Bounds on the magnetization curve of the spin-3/2 Heisenberg antiferromagnet on the kagome lattice with bonds across the hexagons, J = (1, 1/2)

Spins 3/2 sit on the infinite kagome lattice with bonds across the hexagons. Its 2D cell has three sites (A1 to A3), and A2(0,1) is A2 shifted by (0,1) cells. Each cell's nine bonds form two symmetry classes:
class 1, J₁ = 1: A1–A2, A1–A2(0,1), A1–A3, A1–A3(−1,1), A2–A3, A2–A3(−1,0) (making a connected net)
class 2, J₂ = 1/2: A1–A1(1,0), A2–A2(1,−1), A3–A3(0,1) (diameters of the hexagons, making chains)
H = Σ J Sᵢ·Sⱼ − h Σ Sᶻᵢ counts each bond once, with ħ = 1. Bound the ground-state energy per site e at every h ≥ 0, and the field h* at which all spins become polarized.

Decimal bounds and ranges are rounded outwards (lower ends down, upper ends up). Gaps and the trial energy's size come from the rounded bounds.

Let c₁, c₂ be the mean of ⟨S·S⟩ over each class, and m that of ⟨Sᶻ⟩. Then e = 2c₁ + (1/2)c₂ − hm. A piece with total spin T has Tᶻ ≤ T, so any rising line under its levels, plotted against T, is an operator inequality in Tᶻ. Averaged over the piece's symmetry copies, it holds for these means in any state. S₁, S₂, … are a piece's spins as listed, and a sum of spins shares its letter with its quantum number.

The bond A1–A2 has levels −15/4, −11/4, −3/4, 9/4 at T = 0, 1, 2, 3, so c₁ ≥ max[−15/4, 2m − 15/4, 4m − 19/4, 6m − 27/4].
The bond A1–A1(1,0) likewise gives c₂ ≥ max[−15/4, 2m − 15/4, 4m − 19/4, 6m − 27/4].
(a) On the triangle {A1, A2, A3}, T = S₁+S₂+S₃ gives S₁·S₂ + S₁·S₃ + S₂·S₃ = (1/2)T(T+1) − 45/8. Its lowest level for each T is −21/4, −15/4, −5/4, 9/4, 27/4 at T = 1/2, 3/2, 5/2, 7/2, 9/2, and Tᶻ averages to 3m. So
  3c₁ ≥ max[−21/4, (9/2)m − 6, (15/2)m − 15/2, (21/2)m − 10, (27/2)m − 27/2].
(b) On the 5-site piece {A1, A1(1,0), A1(−1,0), A2, A3}, K = S₄+S₅, L = S₂+S₃+K and T = S₁+L give 4S₁·L + 3S₄·S₅ = 2T(T+1) − 2L(L+1) + (3/2)K(K+1) − 75/4. Its lowest level for each T is −117/4, −141/4, −153/4, −153/4, −141/4, −53/4, 51/4, 171/4 at T = 1/2, 3/2, 5/2, 7/2, 9/2, 11/2, 13/2, 15/2, and Tᶻ averages to 5m. So
  11c₁ + 8c₂ ≥ max[−153/4, 15m − 195/4, 110m − 537/4, 130m − 625/4, 150m − 729/4].

Minimizing e under these, with c₁ ≤ 9/4, c₂ ≤ 9/4 and |m| ≤ 3/2, gives a broken line:
h | optimal c₁, c₂ | optimal m | e ≥
0 to 63/32 | −7/4, −19/8 | 1/6 | −75/16 − (1/6)h
63/32 to 4 | −71/52, −151/52 | 11/26 | −435/104 − (11/26)h
4 to 7 | −5/4, −11/4 | 1/2 | −31/8 − (1/2)h
7 to 9 | −5/12, −17/12 | 5/6 | −37/24 − (5/6)h
9 to 10 | 1/6, −3/4 | 1 | −1/24 − h
10 to 12 | 3/4, 1/4 | 7/6 | 13/8 − (7/6)h
above 12 | 9/4, 9/4 | 3/2 | 45/8 − (3/2)h
As e is concave in h, and its slope is at least −3/2, only the corners need proof, each by a positive combination of the inequalities. For example:
  h = 0: e = (21/16)c₁ + (1/16)(11c₁ + 8c₂) ≥ −147/64 − 153/64 = −75/16
  h = 7: e = (1/2)(c₂ − 4m) + (2c₁ − 5m) ≥ −19/8 − 5 = −59/8
  h = 12: e = (1/2)(c₂ − 6m) + (2c₁ − 9m) ≥ −27/8 − 9 = −99/8

Trial states give upper bounds. In the cone state the spins have azimuth 0° at A1, 120° at A2, 240° at A3, advancing by 240° and 120° per cell along the axes, and one polar angle θ. So e ≤ −(45/16) sin²θ + (45/8) cos²θ − (3/2)h cos θ, which is least at cos θ = (4/45)h, up to 1.
State 1 has all spins up: c₁ = 9/4, c₂ = 9/4 and m = 3/2, so e ≤ 45/8 − (3/2)h.

The pieces are added one at a time below. Gaps are relative to 2.812, the size of the trial energy at h = 0. The last column is what the inequalities allow once e is at most the trial energy, before that is rounded.
h | e ≥ from bonds | with (a) | with (b) | e ≤ | gap | m over its saturated value
0 | −9.375 | −5.375 | −4.688 | −2.812 (cone) | 67% | ≤ 0.44
2 | −9.375 | −5.542 | −5.029 | −3.079 (cone) | 69% | ≤ 0.57
4 | −9.375 | −5.875 | −5.875 | −3.879 (cone) | 71% | ≤ 0.69
6 | −9.875 | −6.875 | −6.875 | −5.212 (cone) | 59% | 0.05 to 0.80
8 | −10.875 | −8.209 | −8.209 | −7.079 (cone) | 40% | 0.22 to 0.89
10 | −11.875 | −10.042 | −10.042 | −9.479 (cone) | 20% | 0.46 to 0.97

Above h = 12 the lower bound equals the polarized state's energy, so h* ≤ 12. The cone is lower than that state up to h = 45/4. Small tilts εu, with u = 1, −1, 0 on A1, A2, A3 and reversed with each step along the first axis, do better. As Σ(uᵢ − uⱼ)² is 12 and 8 by class, they change a cell's energy by ε²/2 times hΣSᵢuᵢ² − ΣJSᵢSⱼ(uᵢ − uⱼ)² = 3h − 36, which is negative for h < 12. So h* = 12 exactly.